Where are the electrons of U²³⁺?

The uranium ion U²³⁺ has 69 electrons and a fixed nucleus, with H = Σᵢ(−½∇ᵢ² − 92/rᵢ) + W (continuum, nonrelativistic, atomic units), where W sums 1/rᵢⱼ over 2346 pairs. Let n count the electrons within R of the nucleus. Bound ⟨n⟩ in an exact ground state, of energy E, for R = 0.022, 0.074, 0.2, 0.58 and 1 bohr.

Bounds are rounded outwards (lower ones down, upper ones up). The gap and percentages come from the printed numbers.

The Hartree–Fock determinant [Xe] 4f¹⁴ 5d ²D gives E ≤ −25470. So for any number t, a lower bound L on H + tn gives, in the ground state, t⟨n⟩ ≥ L − E ≥ L + 25470. Smearing the 69 electrons to Gaussians of width s lowers their repulsion, and their difference from a screening charge (charges q shaped like exp(−r²/a²)) has a positive Coulomb energy. Dropping that square gives Onsager's inequality W ≥ Σᵢu(rᵢ) − D, with u(r) = maxₛ[Σq erf(r/√(a² + s²))/r − 1/(√(2π)s)] and D = ΣΣqq′/√(π(a² + a′²)). That leaves independent electrons, whose lowest levels we add up. At t = 0, (q, a) = (3.2, 0.021), (12.9, 0.075), (29.8, 0.22), (22.8, 0.48) gives D ≤ 8379.74 (the unrounded sum of self-energies near 195, 885, 1610, 432 and cross terms near 598, 487, 171, 1866, 683, 1452). At a few radii, with one term for each Gaussian and the smeared electron's self-energy last, adding the terms as rounded:

r | best s | u(r) | screened charge 92 − ru
0.01 | 0.012 | 141 + 191 + 153 + 54 − 33 = 506 | 86.9
0.03 | 0.017 | 94 + 180 + 151 + 53 − 23 = 455 | 78.4
0.1 | 0.036 | 32.0 + 117.5 + 141.3 + 52.7 − 11.1 = 332.4 | 58.8
0.3 | 0.084 | 10.7 + 43.0 + 92.2 + 46.8 − 4.7 = 188.0 | 35.6
1 | 0.35 | 3.20 + 12.90 + 29.78 + 22.41 − 1.14 = 67.15 | 24.9

Lower bounds on the filled levels of −½∇² − 92/r + u are 1s² −3742.98, 2s² −671.75, 2p⁶ −652.52, 3s² −186.66, 3p⁶ −176.86, 3d¹⁰ −158.05, 4s² −62.95, 4p⁶ −58.31, 4d¹⁰ −49.52, 4f¹⁴ −37.34, 5s² −27.97, 5p⁶ −25.99, 5d −22.39, so E ≥ −17487.55 − 8379.74 ≥ −25868. That gap, 398 or 1.6% of the upper bound's size, gets divided by t, so t can't be small, while a large t distorts the atom.

The term tn is a barrier of radius R for t > 0, which bounds the count from below, and a well for t < 0, which bounds it from above. The screening is refitted each time. The table has the best t tried from a round series, and, if that gives information, a smaller and a larger one.

R | t | L | count
0.022 | 1000 | −23951 | ≥ 1.5
0.022 | 2000 | −22266 | ≥ 1.6
0.022 | 5000 | −19039 | ≥ 1.2
0.022 | −700 | −27357 | ≤ 2.7
0.022 | −1500 | −29233 | ≤ 2.6
0.022 | −3000 | −33439 | ≤ 2.7
0.074 | 150 | −24427 | ≥ 6.9
0.074 | 300 | −23106 | ≥ 7.8
0.074 | 700 | −20307 | ≥ 7.3
0.074 | −150 | −27440 | ≤ 13.2
0.074 | −300 | −29164 | ≤ 12.4
0.074 | −700 | −34655 | ≤ 13.2
0.2 | 70 | −23956 | ≥ 21.6
0.2 | 150 | −22038 | ≥ 22.8
0.2 | 300 | −19578 | ≥ 19.6
0.2 | −50 | −27371 | ≤ 38.1
0.2 | −100 | −29033 | ≤ 35.7
0.2 | −200 | −32853 | ≤ 37.0
0.58 | 20 | −24686 | ≥ 39.2
0.58 | 50 | −23153 | ≥ 46.3
0.58 | 100 | −21338 | ≥ 41.3
0.58 | −200 | −39270 | ≤ 69.0 (no information)
0.58 | −500 | −59931 | ≤ 68.93
0.58 | −1000 | −94408 | ≤ 68.94
1 | 20 | −24557 | ≥ 45.6
1 | 50 | −22855 | ≥ 52.3
1 | 100 | −20759 | ≥ 47.1
1 | −700 | −74146 | ≤ 69.6 (no information)

For the barrier of height 300 and radius 0.074, (q, a) = (3, 0.021), (12.1, 0.083), (32.2, 0.23), (21.4, 0.51) gives D ≤ 7876.92 and, per electron, the lower bounds 1s² −3479.54, 2s² −529.34, 2p⁶ −469.77, 3s² −163.50, 3p⁶ −152.73, 3d¹⁰ −146.92, 4s² −57.71, 4p⁶ −53.39, 4d¹⁰ −46.60, 4f¹⁴ −39.71, 5s² −26.46, 5p⁶ −24.63, 5d −21.55, so H + tn ≥ −15228.91 − 7876.92 ≥ −23106. Hence ⟨n⟩ ≥ (−23106 + 25470)/300 ≥ 7.8.

For the well of depth 300 and radius 0.074, (q, a) = (3, 0.02), (15, 0.068), (29.3, 0.22), (21.5, 0.48) gives D ≤ 9007.89 and, per electron, the lower bounds 1s² −4001.91, 2p⁶ −867.60, 2s² −851.05, 3s² −201.63, 3d¹⁰ −190.20, 3p⁶ −190.19, 4s² −65.93, 4p⁶ −61.01, 4d¹⁰ −56.73, 4f¹⁴ −35.00, 5s² −28.80, 5p⁶ −26.74, 5d −24.30, so H + tn ≥ −20155.48 − 9007.89 ≥ −29164. Hence ⟨n⟩ ≤ (−29164 + 25470)/(−300) ≤ 12.4.

Taking the best rows, and that the count lies between 0 and 69:

R | subshells with ⟨r⟩ < R | determinant's count | certified count | enclosed charge 92 − ⟨n⟩
0.022 | 1s | 2.0 | 1.6 to 2.6 | 89.4 to 90.4
0.074 | 1s 2s 2p | 9.9 | 7.8 to 12.4 | 79.6 to 84.2
0.2 | 1s 2s 2p 3s 3p 3d | 28.4 | 22.8 to 35.7 | 56.3 to 69.2
0.58 | 1s 2s 2p 3s 3p 3d 4s 4p 4d 4f | 60.1 | 46.3 to 68.93 | 23.07 to 45.7
1 | 1s 2s 2p 3s 3p 3d 4s 4p 4d 4f 5s 5p 5d | 68.0 | 52.3 to 69.0 | 23.0 to 39.7

The intervals span 50%, 46%, 45%, 38% and 25% of the determinant's counts. On average at most 16.7 electrons lie beyond 1 bohr.